Building the Kantorovich potential of five electrons on 9 sites of a body-centred cubic lattice

A finite lattice model has five electrons, at most one per site. With coordinates in units of 1/√3, the sites are A (1,2,0), B (0,1,1), C (2,1,1), D (0,3,1), E (1,0,2), F (1,2,2), G (3,2,2), H (2,1,3), J (2,3,3). The Coulomb pair energy 60/r is rounded to w = 60, 52, 37, 31, 30 at squared distances r² = 1, 4/3, 8/3, 11/3, 4. The mean occupations are ρ = A 0.6, B 0.6, C 0.4, D 0.4, E 0.4, F 0.8, G 0.6, H 0.6, J 0.6. A plan is a mixture of configurations (lists of occupied sites) with these means, and V is the least mean repulsion of any plan. No quantum state with these occupations has less.

The pair energies are
   B  C  D  E  F  G  H  J
A 60 60 60 37 52 37 31 31
B    52 52 60 60 31 37 30
C       37 60 60 60 52 37
D          31 60 31 30 37
E             52 37 60 31
F                52 60 60
G                   60 60
H                      52

Given any potential u on the sites, call a configuration's repulsion minus its sum of u its net energy. If c is the lowest of the 126 net energies, averaging gives V ≥ c + Σ u_i ρ_i. Start from u = 0. The lowest configuration is ADEGJ, so V ≥ c = 60 + 37 + 37 + 31 + 31 + 31 + 37 + 37 + 31 + 60 = 392.

If every lowest configuration has at most k electrons in a set S, but ρ(S) > k, raising u on S by δ gains δ(ρ(S) − k), until a fuller configuration ties. Each step scans many sets for an S with a large gain. It lists the configurations that are lowest, then one that ties with them soonest and its present net energy.
1. S = F has ρ = 0.8 but gets none from ADEGJ. ADEFG has 1 there, at 449, so δ = 57. Now u = (0, 0, 0, 0, 0, 57, 0, 0, 0), c = 392, V ≥ 437.6.
2. S = BCFH has ρ = 2.4 but gets at most 1 from ADEFG, ADEGJ, AEFGJ. ABFHJ has 3 there, at 473 − 57 = 416, so δ = 24/2 = 12. Now u = (0, 12, 12, 0, 0, 69, 0, 12, 0), c = 380, V ≥ 454.4.
3. S = ABCG has ρ = 2.2 but gets 2 from ABFHJ, ADEFG, AEFGJ, BCDHJ, BDFGH. ABFGH has 3 there, at 480 − 12 − 69 − 12 = 387, so δ = 7. Now u = (7, 19, 19, 0, 0, 69, 7, 12, 0), c = 366, V ≥ 455.8.
4. S = CF has ρ = 1.2 but gets 1 from ABFGH, ABFHJ, ADEFG, AEFGJ, BCDHJ, BDFGH. CDEFJ has 2 there, at 465 − 19 − 69 = 377, so δ = 11. Now u = (7, 19, 30, 0, 0, 80, 7, 12, 0), c = 355, V ≥ 458.

The lowest configurations can now be mixed into ρ, and such a plan attains the bound:
probability | configuration | repulsion | sum of u
0.4 | ABFGH | 60 + 52 + 37 + 31 + 60 + 31 + 37 + 52 + 60 + 60 = 480 | 125
0.2 | AEFGJ | 37 + 52 + 37 + 31 + 52 + 37 + 31 + 52 + 60 + 60 = 449 | 94
0.2 | BCDHJ | 52 + 52 + 37 + 30 + 37 + 52 + 37 + 30 + 37 + 52 = 416 | 61
0.2 | CDEFJ | 37 + 60 + 60 + 37 + 31 + 60 + 37 + 52 + 31 + 60 = 465 | 110
Hence V = 0.4·480 + 0.2·449 + 0.2·416 + 0.2·465 = 458, which is 75.32 below the mean field, Σ_{i<j} w_ij ρ_i ρ_j = 533.32. Relative to that 75.32, the gap was 88% initially, 27% after step 1, 4.8% after step 2 and 2.9% after step 3.